Electron capture from Li²⁺ (n = 2) into N⁶⁺ (n = 4)

An electron in ℝ³ has H = −½Δ − 7/r_A − 3/r_B in atomic units, with A and B fixed R apart. In ξ = (r_A+r_B)/R and η = (r_B−r_A)/R, the level 4fπ of NLi⁹⁺ has axial angular momentum m = 1, no node in ξ and 2 nodes in η, and 5gπ has one more in η (the names are those of the united atom). How close do their energies E come for 6 ≤ R ≤ 10?

Bounds are rounded outwards (lower ones down, upper ones up). Percentages and the tables' bounds on the gap come from the printed numbers.

A's n = 4 parabolic state with n₁ = 0, n₂ = 2 has E ≈ −49/32 − 3/R − 36/(7R²) − 216/(49R³), and B's n = 2 state with n₂ = 0 has E ≈ −9/8 − 7/R + 14/(3R³). To order 1/R these uncertified curves meet at 4/(13/32) = 9.85, and with all their terms at 7.88. Their combinations have 2 + 0 = 2 or 3 nodes in η.

With E = −2p²/R², 2r_Ar_B(H−E) is the sum of X = −∂(ξ²−1)∂ + 1/(ξ²−1) + p²(ξ²−1) − 10Rξ on ξ > 1 and Y = −∂(1−η²)∂ + 1/(1−η²) + p²(1−η²) − 4Rη on |η| < 1. Both levels use X's lowest eigenvalue α, with Y's third or fourth β. Those never coincide, so 4fπ and 5gπ can't cross. As α + β grows with p and vanishes at a level, the level is above a trial energy exactly when α + β > 0 there. On Laguerre and Legendre series, X and Y are diagonal plus a sum of squares. Dropping the squares beyond a cut gives exact floors under α and β, and zeroing the coefficients beyond it gives ceilings.
At R = 8.25 and p = 8.2, 4fπ has α ≤ −58.6 and β ≤ 58.3, so α + β ≤ −0.3, and 5gπ has α ≥ −58.61 and β ≥ 58.73, so α + β ≥ 0.12. In Y, 67.24(1−η²) − 33.00η crests at η = −0.25 with the value 71.3, 13.1 above 4fπ's β ≈ 58.2, so the electron has to tunnel from B to A.

At 8.25, cuts at N Laguerre and L Legendre terms give:
N | L | 4fπ | 5gπ | apart by at least | time
2 | 5 | [−7.25, −1.95] | [−4.87, −1.58] | overlap | 7 ms
2 | 7 | [−3.80, −1.97] | [−2.26, −1.80] | overlap | 9 ms
2 | 9 | [−2.20, −1.97] | [−1.99, −1.94] | overlap | 7 ms
2 | 11 | [−2.014, −1.986] | [−1.984, −1.968] | 0.002 | 8 ms
3 | 13 | [−1.9896, −1.9890] | [−1.9707, −1.9704] | 0.0183 | 9 ms
3 | 15 | [−1.9892, −1.9891] | [−1.9705, −1.9704] | 0.0186 | 10 ms

From 6 to 10 the two trade places. The last column has each one's probability (uncertified) of being on B's side of the crest in Y's potential.
R | 4fπ | 5gπ | gap ≤ | on B
6 | [−2.33, −2.32] | [−2.17, −2.16] | 0.17 | 0.76, 0.26
7.5 | [−2.073, −2.072] | [−2.032, −2.031] | 0.042 | 0.74, 0.26
8 | [−2.014, −2.013] | [−1.992, −1.991] | 0.023 | 0.53, 0.47
8.25 | [−1.98911, −1.98910] | [−1.97045, −1.97044] | 0.0187 | 0.29, 0.71
8.5 | [−1.970, −1.969] | [−1.949, −1.948] | 0.022 | 0.11, 0.89
9 | [−1.939, −1.938] | [−1.904, −1.903] | 0.036 | 0.01, 0.99
10 | [−1.890, −1.889] | [−1.826, −1.825] | 0.065 | <0.01, >0.99

A table says nothing between its rows, but the product RE falls as R grows, by the virial theorem. So on a stretch [x, y] the gap is at least (y × 5gπ's floor at y − x × 4fπ's ceiling at x)/y. For instance,
on [9.71, 10], (9.71×1.901 − 10×1.826)/10 ≥ 0.0198;
on [9.47, 9.71], (9.47×1.913 − 9.71×1.847)/9.71 ≥ 0.0187;
on [9.27, 9.47], (9.27×1.923 − 9.47×1.865)/9.47 ≥ 0.0173;
on [8.279, 8.324], (8.279×1.9866 − 8.324×1.964)/8.324 ≥ 0.0118;
on [8.235, 8.279], (8.235×1.9904 − 8.279×1.968)/8.279 ≥ 0.0118;
on [8.19, 8.235], (8.19×1.9944 − 8.235×1.9718)/8.235 ≥ 0.0117;
on [6.48, 6.85], (6.48×2.232 − 6.85×2.087)/6.85 ≥ 0.0244;
on [6, 6.48], (6×2.32 − 6.48×2.13)/6.48 ≥ 0.0181.
31 stretches prove a gap of at least 0.0100, 73 stretches (0.8 s) prove 0.0170, and 180 stretches (2.5 s) prove 0.0184. So the least gap is in [0.0184, 0.0187], which fixes it to 1.6%; its top end is 1.7% of Li²⁺'s n = 2 binding energy.

The slopes of the two series differ by 4/R² − 10.3/R³ − 27.2/R⁴ = 0.0346 at R = 8.25. With that, Landau–Zener theory (no bound) gives even odds of capture in one passage at the radial speed π(0.0187)²/(2 ln 2 × 0.0346) = 0.023.